Two-mode Dicke model of 10 + 1 qubits

Qubits with Pauli matrices X, Y, Z form groups of N = 10 and 1, and Σₛ sums over group s. They couple to two untruncated modes through q = a + a†, q′ = b + b† and yₛ = ΣₛXᵢ/√Nₛ. In units of a's quantum,
H = a†a + b†b + 0.25Σ₁Zᵢ + 0.5Σ₂Zᵢ + 0.3qy₁ + 0.6qy₂ − 0.3q′y₁ + 0.3q′y₂.
Enclose the ground energy E over all spin sectors, and ⟨q²⟩.

Bounds are rounded outwards (lower ones down, upper ones up), and product states' energies are rounded up. Gaps come from the printed numbers.

With |A|² = A†A, a†a = |a − a†|²/4 + q²/4 − 1/2, so the commuting coordinates x = (q, q′, y₁, y₂) have the potential xᵀKx/4, with K = [1, 0, 0.6, 1.2; 0, 1, −0.6, 0.6; 0.6, −0.6, 0, 0; 1.2, 0.6, 0, 0]. The qubits' splittings are Δ = 0.5, 1. If each group were an oscillator (Holstein–Primakoff), the squared frequencies would be the eigenvalues of diag(1, 1, 0.5, 1)(K + diag(0, 0, 0.5, 1)), so z⁴ − 3.25z³ + 1.59z² + 1.22z + 0.0232 = 0 and z ≈ −0.387, −0.0195, 1.31, 2.35. A negative root means that ⟨X⟩ = 0 is unstable at large N, so there is no estimate. A product state with ⟨X⟩ = 0.809, 0.933, and each mode in its best Gaussian state, gives E ≤ −3.6488. Ritz's method on 10912 permutation-symmetric states about ⟨X⟩ = 0 gives E ≤ −3.7260, a gain of C ≈ 0.0772.

From below, subtract |A|²/4 for one operator A on each mode and each qubit, as if the ground state were a Gaussian in x.
For a: A = (a − a†) + 0.91q + 0.61y₁ + 0.86y₂. Its commutator leaves (0.91 − 1)/2 = −0.045.
For b: A = (b − b†) + 0.96q′ − 0.5y₁ + 0.37y₂. Its commutator leaves (0.96 − 1)/2 = −0.02.
For a qubit of group 1: A = −icY + 0.93(X − y₁/√10) + (0.23q − 0.19q′ + 0.42y₁ − 0.19y₂)/√10. Its own X has the weight 0.93 + (0.42 − 0.93)/10 = 0.879, so c = 0.5/0.879 ≈ 0.56883 makes the commutator supply 0.25Z. In the sum over the group, Σ(X − y/√N)² = N − y² and its cross terms cancel, so the group costs 10(c² + 0.93²)/4 ≤ 2.9712.
For the single qubit: A = −icY + 0.32q + 0.14q′ − 0.18y₁ + 1.39y₂, with c = 1/1.39. Adding 1.7²(y₂² − 1)/4 = 0 makes its cost (c² + 1.7²)/4 ≤ 0.8519.
Let W's rows be the linear forms in x that end each A. What is left of K is
K + diag(0, 0, 0.93², 1.7²) − WᵀW = [0.0166, −0.0011, 0.0059, 0.0163; −0.0011, 0.0227, −0.015, 0.0141; 0.0059, −0.015, 0.034, −0.0096; 0.0163, 0.0141, −0.0096, 0.0453].
That is positive semidefinite, with the nonzero pivots 0.017, 0.023, 0.022, 0.018, so E ≥ −0.045 − 0.02 − 2.9712 − 0.8519 = −3.8881.

With more digits, and with parts of W left out:
restriction | lower bound | gap/C | time
no x in the modes' A (adiabatic) | −4.649 | 12 | 20 ms
W diagonal | −5.004 | 17 | 20 ms
no q or q′ in the qubits' A | −3.943 | 2.8 | 20 ms
no y in the modes' A | −4.258 | 6.9 | 20 ms
no restriction | −3.8397 | 1.5 | 20 ms

Re-optimized squares give H + 0.05q² ≥ −3.5528 and H − 0.05q² ≥ −4.3227. Subtracting E ≤ −3.726 and dividing shows 3.464 ≤ ⟨q²⟩ ≤ 11.934 in the ground state, where a's vacuum has 1.

With one thing changed, and C taken afresh in each row:
change | product state's ⟨X⟩ | its energy | oscillator estimate | E | gap/C
mode–qubit couplings × 0.25 | 0, 0 | −3.00000 | −3.02238 | [−3.02204, −3.02192] | 0.0055
× 0.5 | 0, 0 | −3.0000 | −3.1032 | [−3.0950, −3.0929] | 0.023
× 0.75 | 0.337, 0.664 | −3.025 | unstable | [−3.261, −3.242] | 0.088
× 1.5 | 0.964, 0.988 | −6.713 | unstable | [−6.817, −6.728] | 5.9
× 2 | 0.989, 0.996 | −11.4853 | unstable | [−11.5488, −11.4905] | 11
each N × 4 | 0.809, 0.933 | −14.595 | unstable | [−14.772, −14.651] | 2.2
each N × 20 | 0.809, 0.933 | −72.977 | unstable | [−73.149, −73.031] | 2.2